The one-dimensional soft-Coulomb model of [Li–He]⁺

Four electrons on a continuous line repel by w(r) = 1/√(r² + 2.25), in atomic units. Fixed nuclei of charges 3 and 2 at x = −0.5 and 0.5 attract each with v(x) = −3/√((x + 0.5)² + 2.25) − 2/√((x − 0.5)² + 2.25). E is the lowest singlet, and E′ the lowest triplet. Nuclear repulsion is not included.

Bounds, including those on v, orbital energies and Onsager's cost, are rounded outwards (lower ones down, upper ones up). Gaps and the percentage recovered come from the printed numbers.

Cutting the line at ±15 with Neumann conditions can only lower E, and v ≥ −0.335 outside. With one, two, three or four electrons out there, their repulsion dropped and the rest bounded as below, the energy is at least −6.029 − 0.335 = −6.364, −4.919 − 2 × 0.335 = −5.589, −2.739 − 3 × 0.335 = −3.744 or −4 × 0.335 = −1.340. So a lower bound for |x| < 15 holds on the whole line, up to −6.364.

At the nuclei, v(−0.5) = −2 − 2/√3.25 = −3.109 and v(0.5) = −3/√3.25 − 4/3 = −2.997. Inside the cuts, orbitals 1 to 4 have energies of at least −2.739, −1.987, −1.455, −1.095. Dropping w gives E ≥ −2 × 2.739 − 2 × 1.987 = −9.452.

Onsager: w is positive definite, so the four electrons with countercharges 1.7 and 1.4 at −0.5 and 0.5 have energy ≥ 0, self-terms included. In place of their repulsion, v becomes −1.3/√((x + 0.5)² + 2.25) − 0.6/√((x − 0.5)² + 2.25), at a cost of ½(4 + 1.7² + 1.4²)w(0) + 2.38w(1) ≤ 4.271. The new levels inside the cuts give E ≥ −2 × 0.960 − 2 × 0.568 − 4.271 = −7.327, recovering 78% of w's effect (about 2.73).

A preliminary trial state gives E ≤ −6.72. Bazley's inequality w ≥ P[P(w + c)⁻¹P]⁻¹P − c holds for any projection P and shift c > 0. If P keeps the orbital products with energy under the cutoff −6.72 + 6c, all others stay at or above −6.72, and a finite matrix gives the bound. Projected singly, the pairs in the orbitals (1,1,2,2), even or odd under exchange, would trade means for harmonic means:
pair | number | ⟨w⟩ | 1/⟨1/(w + 0.02)⟩ − 0.02
(1,1) even | 1 | 0.564 | 0.544
(1,2) odd | 3 | 0.484 − 0.058 ≈ 0.426 | 0.401
(1,2) even | 1 | 0.484 + 0.058 ≈ 0.542 | 0.514
(2,2) even | 1 | 0.457 | 0.402
First order is about −9.452 + 0.564 + 3 × 0.426 + 0.542 + 0.457 ≈ −6.611. The cutoff −6.6 keeps 78 singlets and gives −6.728. The best trial state's main configurations in the first eight orbitals have these uncertified weights.
orbitals | energy | in that matrix's lowest state | in the best trial state
(1,1,2,2) | −2 × 2.739 − 2 × 1.987 = −9.452 | 0.8593 | 0.8557
(1,1,2,4) | −2 × 2.739 − 1.987 − 1.095 = −8.560 | 0.1046 | 0.1068
(1,2,2,3) | −2.739 − 2 × 1.987 − 1.455 = −8.168 | 0.0224 | 0.0232
(1,1,3,3) | −2 × 2.739 − 2 × 1.455 = −8.388 | 0.0118 | 0.0119
(1,1,4,4) | −2 × 2.739 − 2 × 1.095 = −7.668 | 0.0010 | 0.0010
(1,2,3,4) | −2.739 − 1.987 − 1.455 − 1.095 = −7.276 | 0.0003 | 0.0004
all others | – | 0.0006 | 0.0010

Rayleigh–Ritz with walls at ±15 gives upper bounds, and gaps are relative to w's effect, 2.73.
c | cutoff | Neumann states | lower | upper | gap | time
0.02 | −6.6 | 78 | −6.7280 | −6.7206 | 0.27% | 70 ms
0.15 | −5.82 | 213 | −6.7237 | −6.7211 | 0.095% | 0.13 s
0.3 | −4.92 | 558 | −6.72220 | −6.72130 | 0.033% | 0.31 s
At the fixed cutoff −5.82, c = 0.0075 gives −6.7247, c = 0.075 gives −6.7241, c = 0.15 gives −6.7237 and c = 0.165 gives only the omitted states' −5.82 − 6 × 0.165 = −6.81. Altogether −6.72220 ≤ E ≤ −6.72130.

The same method encloses the other state.
state | bound without w (inside the cuts) | main orbitals and weight | lower | upper | minus E
lowest triplet | −8.920 | (1,1,2,3), 76% | −6.47115 | −6.47022 | [0.25015, 0.25198]

Moving the two nuclei gives:
distance | nuclear repulsion | that plus E | E′ − E
0.5 | 6w(0.5) = 3.7947 | [−3.02881, −3.02784] | [0.24457, 0.24754]
1 | 6w(1) = 3.328201 | [−3.39400, −3.39309] | [0.25015, 0.25198]
1.5 | 6w(1.5) = 2.8284 | [−3.74312, −3.74230] | [0.25503, 0.25765]
2.5 | 6w(2.5) = 2.0580 | [−4.1443, −4.1430] | [0.2608, 0.2643]
The total falls at each step outwards.